First hole band in a continuum model of twisted bilayer MoSe₂ at 3.7°

Take a moiré period of 5.1 nm and a mass of 0.6 mₑ, rounded so that a wave p = (h, j), in reciprocal vectors 60° apart, costs 129|p|² = 129(h² + hj + j²) meV. Summing over g = (1, 0), (−1, 1), (0, −1), and with illustrative couplings, one valley's holes see −22 Σ cos(g·r + 145°) in layer 1 and −22 Σ cos(g·r − 145°) in layer 2. Tunnelling out of layer 2 multiplies by −24 Σ exp(iq·r), over q = (−1/3, −1/3), (2/3, −1/3), (−1/3, 2/3). Bloch vector k has p = k + G + K in layer 1 and k + G − K in layer 2, with K = (1/3, 1/3). G is any reciprocal vector. With bands E₁(k) ≤ E₂(k) ≤ …, bound the first one's width W and the gap Δ = min E₂ − max E₁, and test whether the band is topological.

Bounds not marked as approximate are rounded outwards (lower ones down, upper ones up), scaled squared distances up and margins down. Percentages and bounds on W and Δ come from the printed numbers.

The potential is at least −59.9 and the tunnelling at most 72 in norm, so H ≥ 129|p|² − 131.9. Using that on the waves beyond a cutoff, in the Schur complement, gives a lower matrix to set against Ritz's. At Γ and ±K, combine each wave with its turns by 120°, which takes (1, 0) to (−1, 1), and by 240°, weighted by 1, ωᵐ and ω²ᵐ, with ω = exp(2πi/3). H conserves this rotation index m, and the waves with |p|² ≤ 1/3 give these small matrices:

k | m | layer: diagonal entry | size of coupling | lowest level ≤ | with more waves
Γ | 0 | 1: 43 − 22 cos 145° ≈ 61.02; 2: 43 − 22 cos 145° ≈ 61.02 | 48 | 13.1 | [12.0, 12.1]
Γ | 1 | 1: 43 − 22 cos 265° ≈ 44.92; 2: 43 − 22 cos 265° ≈ 44.92 | 24 | 21.0 | [15.8, 15.9]
Γ | 2 | 1: 43 − 22 cos 25° ≈ 23.06; 2: 43 − 22 cos 25° ≈ 23.06 | 24 | −0.9 | [−1.8, −1.7]
K | 0 | 1: 43 − 22 cos 145° ≈ 61.02; 2: 0 | 24√3 | −21.0 | [−23.3, −23.2]
K | 1 | 1: 43 − 22 cos 25° ≈ 23.06 | – | 23.1 | [11.7, 11.8]
K | 2 | 1: 43 − 22 cos 265° ≈ 44.92 | – | 45.0 | [31.8, 31.9]

Inversion with the layers swapped gives −K the levels of K, with the same m. In the whole zone |k| ≤ 1/√3, and one lower matrix serves for all levels below 14 if the omitted waves lie higher:

waves | omitted waves at least | upper − lower for E₁ and E₂ at the corners
24 | 129(√(13/3) − 1/√3)² − 131.9 ≈ 160 | up to about 0.37
42 | 129(√(19/3) − 1/√3)² − 131.9 ≈ 353 | up to about 0.012

The symmetry k → −k, the rotations and a mirror with complex conjugation leave 1/12 of the zone, a triangle with corners Γ = (0, 0), M = (1/2, 0) and K = (1/3, 1/3). Cut it into cells, and let μ ≤ E₁ be the lower matrix's least eigenvalue. For any point c, μ − 129|k − c|² is concave in k, so its least value at the corners bounds the whole cell. With rounded entries, four triangles give E₁ ≥ −23.9:

corners | μ there | c | 129 × squared distance to c | least difference
Γ, M, (1/6, 1/6) | −1.8, −20.4, −16.0 | (0.39, 0) | 19.7, 1.6, 5.3 | −22.0
(1/6, 1/6), (1/3, 1/12), K | −16.0, −19.2, −23.3 | (0.33, 0.27) | 7.0, 4.5, 0.6 | −23.9
(1/3, 1/12), (5/12, 1/6), K | −19.2, −22.0, −23.3 | (0.33, 0.27) | 4.5, 1.2, 0.6 | −23.9
(1/3, 1/12), M, (5/12, 1/6) | −19.2, −20.4, −22.0 | (0.43, 0.13) | 2.1, 1.7, 0.2 | −22.2

From above, freeze each cell's lowest state at its centre. Its energy is convex in k, so the corners prove E₁ ≤ 3.3:

corners | frozen state's energy there
Γ, (1/4, 0), (1/12, 1/12) | 3.3, −11.3, −6.6
(1/12, 1/12), (1/4, 0), (1/6, 1/6) | −6.6, −11.9, −15.0
(1/6, 1/6), M, K | −14.8, −16.6, −21.4
(1/4, 0), M, (1/6, 1/6) | −12.8, −19.0, −13.4

E₂ is bounded from below like E₁, after adding to the lower matrix a large multiple of the projector on the centre's lowest state, which has rank one. Conversely, E₁ ≤ −23.277 at K, E₁ ≥ −1.739 at Γ and E₂ ≤ 2.819 at M, so Δ ≤ 4.558 and W ≥ 21.538. The slack is the distance to that, as a share of it. Now bisect the worst cell repeatedly, each half keeping its parent's bound if that is better. Here the corner values and distances aren't rounded.

triangles, at most | min E₁ ≥ | max E₁ ≤ | min E₂ ≥ | W ≤ | slack | time
4 | −23.8 | 3.3 | 0.3 | 27.1 | 26% | 75 ms
16 | −23.285 | −1.736 | 2.763 | 21.549 | 0.051% | 0.3 s
64 | −23.285 | −1.736 | 2.813 | 21.549 | 0.051% | 0.7 s

So 21.538 ≤ W ≤ 21.549 and 4.549 ≤ Δ ≤ 4.558 meV. The band is isolated, with Δ/W ≥ 0.21, and has m = 2, 0 and 0 at Γ, K and −K. Up to sign, their sum is the Chern number modulo 3, so it isn't zero.

As the bias (half of which is added to layer 1, and half taken from the last layer) varies from its 0 meV, these are the lowest state's m and the least margin by which it lies below the next:

bias | Γ | K | −K
0 | 2, by 13 | 0, by 34 | 0, by 34
5 | 2, by 13 | 0, by 38 | 0, by 31
15 | 2, by 14 | 0, by 46 | 0, by 24
40 | 2, by 18 | 0, by 66 | 0, by 7.9
80 | 2, by 21 | 0, by 96 | 1, by 10

So bands 1 and 2 touch at −K between 40 and 80.